A strict-correlation bound on the ground state of four electrons hopping on 9 sites of a simple cubic lattice

A finite lattice model has four spin-polarized electrons, at most one per site. The sites are A (0,0,0), B (1,0,0), C (2,0,0), D (0,1,0), E (1,1,0), F (2,1,0), G (0,0,1), H (1,1,1), J (2,1,1). The Coulomb pair energy 36/r is rounded to w = 36, 25, 21, 18, 16, 15 at squared distances r² = 1, 2, 3, 4, 5, 6. A neutralizing background, −(4/9)Σ_j w_ij, gives the rounded site energies v = A −90, B −102, C −86, D −88, E −107, F −92, G −80, H −95, J −84. With n_i counting the particles on site i, the Hamiltonian is Ĥ = T + Σ v_i n_i + W, where W is the total repulsion and T hops with amplitude −t = −15 along the bonds AB, AD, AG, BC, BE, CF, DE, EF, EH, FJ, HJ. E₀ is its lowest eigenvalue.

Bounds are rounded outwards (lower ones down, upper ones up). Gaps come from the printed numbers.

The pair energies are
   B  C  D  E  F  G  H  J
A 36 18 36 25 16 36 21 15
B    36 25 36 25 25 25 21
C       16 25 36 16 21 25
D          36 18 25 25 16
E             36 21 36 25
F                15 25 36
G                   25 16
H                      36

Upper bounds. Without hopping, a best configuration (list of occupied sites) is ACEJ, with repulsion 18 + 25 + 15 + 25 + 25 + 25 = 133 and site energy −367, so E₀ ≤ −234. A trial vector from diagonalizing 126 states gives E₀ ≤ −306.69, with ⟨n⟩ = A 0.52, B 0.34, C 0.55, D 0.34, E 0.57, F 0.33, G 0.45, H 0.35, J 0.55. Gaps are relative to the 72.69 that hopping gains.

Lower bounds. For any potential u, Ĥ = (T + Σ (v_i + u_i) n_i) + (W − Σ u_i n_i). The first part describes free fermions, and is at least the sum of its lowest filled levels, which are rounded down here. The second is classical, and is at least its minimum over the 126 configurations.
1. Take u = 0. The filled levels sum to −138.35 − 114.87 − 105.49 − 97.59 = −456.30. The classical minimum is 114, at CDGJ. So E₀ ≥ −342.30 (gap 49%).
2. Take u = −v, which leaves bare hopping. The filled levels sum to −40.59 − 24.04 − 13.97 − 7.44 = −86.04. The classical minimum is 133 − 367 = −234, at ACEJ (tied with BDFH). So E₀ ≥ −320.04 (gap 18%).
3. Take the mean field of the trial occupations, Σ_{j≠i} w_ij ⟨n_j⟩, rounded and shifted: u = (7, 28, 2, 12, 20, 20, 0, 20, 1). The filled levels sum to −120.72 − 103.75 − 94.19 − 89.50 = −408.16. The classical minimum is 143 − 80 = 63, at BDFH. So E₀ ≥ −345.16 (gap 53%).
4. Maximize over u, which is Kohn–Sham theory with the strictly correlated functional, and round: u = (10, 16, 0, 8, 24, 7, 5, 15, 2). The filled levels sum to −123.93 − 105.24 − 97.53 − 87.35 = −414.05. The classical minimum is 146 − 49 = 97, at ACEH (tied with ACEJ, AEGJ, BDFG, BDFH, BDGJ, BEGJ, BFGH and CEGJ). So E₀ ≥ −317.05 (gap 14%).

Before u is rounded, mixtures of the free ground states and of the classical minima share one density, A 0.55, B 0.43, C 0.54, D 0.30, E 0.57, F 0.41, G 0.35, H 0.32, J 0.52 (uncertified; rounding makes them total 3.99). The determinant of the filled levels is itself a trial state, with energy at most −304.5. The gap of 10.36 has two sources: the trial vector lies 1.76 above step 4's sum of levels and 8.60 above its classical minimum. Eight of the vector's likeliest configurations are
configuration | repulsion W | Σu | W − Σu above its minimum | probability
ACEJ | 18 + 25 + 15 + 25 + 25 + 25 = 133 | 36 | 0 | 0.106
CEGJ | 25 + 16 + 25 + 21 + 25 + 16 = 128 | 31 | 0 | 0.062
ACEH | 18 + 25 + 21 + 25 + 21 + 36 = 146 | 49 | 0 | 0.044
CDGJ | 16 + 16 + 25 + 25 + 16 + 16 = 114 | 15 | 2 | 0.035
ABEJ | 36 + 25 + 15 + 36 + 21 + 25 = 158 | 52 | 9 | 0.034
ACDJ | 18 + 36 + 15 + 16 + 25 + 16 = 126 | 20 | 9 | 0.032
BEGJ | 36 + 25 + 21 + 21 + 25 + 16 = 144 | 47 | 0 | 0.028
AEFH | 25 + 16 + 21 + 36 + 36 + 25 = 159 | 56 | 6 | 0.026

Changing the hopping, with u optimized anew and each gap relative to that hopping's gain:
t | E₀ ≥, with u = 0 | E₀ ≥, best u | E₀ ≤ | gap
1 | −282.6 | −239.10 | −235.18 | 332%
2 | −284.2 | −244.35 | −238.08 | 154%
8 | −306.1 | −277.50 | −267.59 | 30%
15 | −342.3 | −317.05 | −306.69 | 14%
20 | −369.8 | −345.46 | −335.04 | 10%
80 | −710.8 | −688.94 | −678.34 | 2.4%